Stark shift of singlet HPbF at 10 kV/cm

Treat singlet HPbF as a rigid rotor with principal axes a, b and c, ignoring nuclear spin. Its calculated dipole (B3LYP/def2-TZVPPD) is 3.73 D along the a axis and 1.19 D along the b axis. With no angular momentum about the field, a state is a function of the field's direction n = (x, y, z) in the frame (a, b, c). In GHz, with its rounded rotational constants, a coupling of 0.5034 per D·kV/cm and L = −i n×∇ on the unit sphere,

H = 144.9 L_x² + 6.772 L_y² + 6.47 L_z² − 18.8x − 6y.

Bound its lowest eigenvalue E, and how well 10 kV/cm orients the dipole. All claims are about this model, not about experiment.

Bounds, including derived ones and any figure marked "at least", are rounded outwards (lower ones down, upper ones up), and the field term's minimum is rounded down. Gaps and percentages come from the printed bounds.

The field term alone gives E ≥ −19.7343. To use the kinetic energy, take Barta's bound E ≥ min Hψ/ψ with ψ = exp(k·n). The linear part of this local energy is (13.242k_x − 18.8)x + (151.37k_y − 6)y, when k_z = 0, and the rest is −144.9(n×k)_x² − 6.772(n×k)_y² − 6.47(n×k)_z². Cancelling the linear part, with k ≈ (1.42, 0.0396, 0), proves E ≥ −13.88. The better choice k = (0.9, 0.038, 0) has

Hψ/ψ ≈ −6.882x − 0.248y − 0.009x² + 0.443xy − 5.241y² − 5.695z².

Add 5.7(x² + y² + z² − 1), which is zero, and complete the squares:

5.691(x + 0.03888y − 0.6047)² + 0.4507(y + 0.02182)² + 0.005444z² − 7.781.

Done in exact fractions, this gives E ≥ −7.79.

From above, k = (1.08, 0.04, 0) has |⟨n⟩| = coth 2|k| − 1/(2|k|) = 0.564232, with |k| = 1.08074, and energy (0.564232/1.08074)(6.621·1.08² + 75.685·0.04² − 18.8·1.08 − 6·0.04). Hence E ≤ −6.630.

For a convergent ladder, keep the spherical harmonics up to J, and within the rest replace the field term by its minimum, about −19.7343. That lowers H and leaves only shell J + 1 coupled; higher shells lie above 6.47(J + 2)(J + 3) − 19.7343. At J = 0 the coupled levels solve E = −18.8²/[3(−6.49 − E)] − 6²/[3(131.64 − E)], the rest of shell 1 lies at 131.94, and the bound is the least of all these.

J | lower | Ritz (upper) | gap/|E| | time
0 | −15 | 0 | 224% | 5 ms
1 | −7.08 | −6.15 | 14% | 5 ms
2 | −6.690 | −6.673 | 0.25% | 4 ms
3 | −6.68580 | −6.68568 | 0.0018% | 5 ms
4 | −6.6857778 | −6.6857774 | 6.0×10⁻⁶% | 8 ms

So the exponentials miss E by 17% from below and 0.83% from above, and the ladder passes them at J = 1 and J = 2. Second-order perturbation theory, −(18.8²/13.242 + 6²/151.37)/3 = −8.98, is too low by at least 2.2. Harmonic libration about the field, with quanta 15.98 and 27.77, gives half their sum less 19.7343, or 2.141, too high by at least 8.8. Taken alone, the dipole along a gives [−6.6243, −6.6242] and the dipole along b gives [−0.079273, −0.079272]; their sum is too low by at least 0.017.

E is concave in the field, and its slope against the relative field is −√(18.8² + 6²)⟨cos⟩, for the angle between dipole and field. At 9.9 and 10.1 kV/cm it is at least −6.57821 and −6.7938, against at most −6.68577 midway. So (−6.57821 + 6.68577)/0.01 ≤ √(18.8² + 6²)⟨cos⟩ ≤ (−6.68577 + 6.7938)/0.01, and for singlet HPbF ⟨cos⟩ lies in [0.5450, 0.5475]. The last Ritz state has ⟨n⟩ = (0.567, 0.021, 0), uncertified, for a dipole along (0.953, 0.304, 0). The next eigenvalue of this H, 13.242 above E without a field, lies in [16.16033, 16.16035] by the last row's matrices, which is 22.8461 to 22.8462 above it.

Gaps and ratios use the printed bounds unless stated. Intermediate decimals and uncertified values are each rounded from full precision. The comparisons with E use the table's best bounds, which are tighter than the worked exponentials'.